Casimir bounds for Cu₈ as a ring of 8 with second-neighbour bonds

All 8 sites are Cu²⁺ (s = 1/2). H = Σ J Sᵢ·Sⱼ over 16 bonds (model values, cm⁻¹):
J = 100 on 1–3, 1–7, 2–4, 2–8, 3–5, 4–6, 5–7, 6–8
J = 60 on 1–2, 1–8, 2–3, 3–4, 4–5, 5–6, 6–7, 7–8
Bound E₀, the lowest of its 256 energies, by splitting H into solvable pieces.

Bounds are rounded outwards (lower ones down, upper ones up). Gaps, the slack and its shares come from the printed numbers.

If H is a sum of pieces, E₀ is at least the sum of their lowest eigenvalues. S(A) sums the spins on the sites A, so S(A)² = Σ s(s+1) + 2Σ Sᵢ·Sⱼ. Two such spins of sizes a and b, coupled to c (written a ⊗ b → c), have S(A)·S(B) = [c(c+1) − a(a+1) − b(b+1)]/2. Images are under the 16 symmetries generated by (2 8)(3 7)(4 6) and (1 2 3 4 5 6 7 8).

Minimizing each bond, E₀ ≥ −8×60×(1/2)×(1/2 + 1) − 8×100×(1/2)×(1/2 + 1) = −960. That would need S₁·S(2,3,7,8) = −4×0.75 = −3, below its minimum −1.5.

A star is a site with some of its neighbours. A linear program shares the couplings among stars:
  10 S₁·S(2,3,7,8) ≥ −10×(1/2)×(2 + 1) = −15 [8 images]
  20 S₁·S(2,3,7) ≥ −20×(1/2)×(3/2 + 1) = −25 [16 images]
Pairs in several pieces get their full J: 2×20 + 2×10 = 60 on 1–2; 4×20 + 2×10 = 100 on 1–3 (and pairs equivalent by symmetry). So E₀ ≥ −8×15 − 16×25 = −520. No weights do better: ⟨Sᵢ·Sⱼ⟩ = −0.25 on 1–2, 1–8, 2–3, 3–4, 4–5, 5–6, 6–7, 7–8; −0.5 on 1–3, 1–7, 2–4, 2–8, 3–5, 4–6, 5–7, 6–8 obeys all such inequalities at this energy. But it makes S(1,2,3)² = 2.25 + 2×(−2×0.25 − 0.5) = 0.25, below its minimum 0.75.

Adding triangles:
  35 S₁·S(3,7) ≥ −35×(1/2)×(1 + 1) = −35 [8 images]
  15 S(1,2,3)² ≥ 15×(1/2)×(3/2) = 11.25 [8 images]
Pairs in several pieces get their full J: 2×30 = 60 on 1–2; 2×35 + 30 = 100 on 1–3 (and pairs equivalent by symmetry). Subtract the squares' s(s+1) terms, 360×0.75 = 270. So E₀ ≥ −8×35 + 8×11.25 − 270 = −460. Bicliques such as S(1,2)·S(3,8) gain nothing.

S(A)², S(B)² and S(A)·S(B) commute, so mixed pieces are solvable too, bonded or not:
  −(5/2) S(1,3,5)·S(2,4,6,8) + (5/8) S(1,3,5)² + (15/16) S(2,4,6,8)² is least at 3/2 ⊗ 2 → 7/2: −(5/2)×3 + (5/8)×(15/4) + (15/16)×6 = 15/32 [8 images]
  30 S₁·S(2,3,7,8) + (15/4) S(2,3,7,8)² is least at 1/2 ⊗ 2 → 3/2: 30×(−3/2) + (15/4)×6 = −45/2 [8 images]
  (45/4) S₁·S(3,7) − (25/4) S(3,7)² is least at 1/2 ⊗ 1 → 1/2: (45/4)×(−1) − (25/4)×2 = −95/4 [8 images]
Pairs in several pieces get their full J: 2×30 + 2×15/2 − 6×5/2 = 60 on 1–2; 2×30 + 2×45/4 + 15/2 + 4×15/8 + 2×5/4 = 100 on 1–3; 2×15/2 − 6×5/2 = 0 on 1–4; 2×15/2 + 4×15/8 + 2×5/4 − 2×25/2 = 0 on 1–5 (and pairs equivalent by symmetry). Subtract the squares' s(s+1) terms, 65×(3/4) = 195/4. So E₀ ≥ 8×15/32 − 8×45/2 − 8×95/4 − 195/4 = −415.

Any state's mean energy bounds E₀ from above. A collinear state with 2, 3, 6, 7 down frustrates 1–8, 2–3, 4–5, 6–7 and gives −8×25 − 4×15 + 4×15 = −200. In a coupled state Sᵢ acts as gᵢS(A) (projection theorem), with g = 1 at first. Joining A to B adds the energy K times the product S(A)·S(B), where K = Σ J gᵢgⱼ over the bonds between them:
  Align S(1,5) to 1: g = 1/2.
  Align S(2,6) to 1: g = 1/2.
  Align S(3,7) to 1: g = 1/2.
  Align S(4,8) to 1: g = 1/2.
  S(2,6) with S(4,8), 1 ⊗ 1 → 0: product (0 − 2 − 2)/2 = −2, K = 4×100×(1/2)×(1/2) = 100, energy −200.
  S(1,5) with S(3,7), 1 ⊗ 1 → 0: product (0 − 2 − 2)/2 = −2, K = 4×100×(1/2)×(1/2) = 100, energy −200.
So E₀ ≤ −2×200 = −400, with S = 0.

method | certified E₀ | relative gap to −403.64
16 bonds | ≥ −960.00 | 138%
+ 88 stars | ≥ −520.00 | 29%
+ 8 triangles | ≥ −460.00 | 14%
+ 10 bicliques | ≥ −460.00 | 14%
24 pieces as above | ≥ −415.00 | 2.8%
SDP, ⟨O†O⟩ ≥ 0 for O linear in the spins (4 moments, <0.1 s) | ≥ −600.01 | 49%
SDP, O quadratic (26 moments, <0.1 s) | ≥ −403.93 | 0.072%
collinear | ≤ −200.00 | 50%
coupled | ≤ −400.00 | 0.90%
diagonalization (blocks ≤ 28, <0.1 s) | −403.65 to −403.64 | 0

Uncertified ⟨Sᵢ·Sⱼ⟩, averaged over images, in the ground state (coupled state in brackets): −0.017 (0.000) on 1–2, −0.494 (−0.500) on 1–3. The last split's slack, −403.64 + 415 = 11.36, divides among its pieces by how far their means in that state (from unrounded correlations) exceed their minima:
piece | mean | minimum | share with images
30 S₁·S(2,3,7,8) + 3.75 S(2,3,7,8)² | −21.353 | −22.5 | 81%
11.25 S₁·S(3,7) − 6.25 S(3,7)² | −23.55 | −23.75 | 14%
−2.5 S(1,3,5)·S(2,4,6,8) + 0.625 S(1,3,5)² + 0.9375 S(2,4,6,8)² | 0.544 | 15/32 | 5%

Diagonalization finds S = 0 for the ground state. It puts other total spins, led by 1, above −304.49, so at least 99.15 cm⁻¹ higher.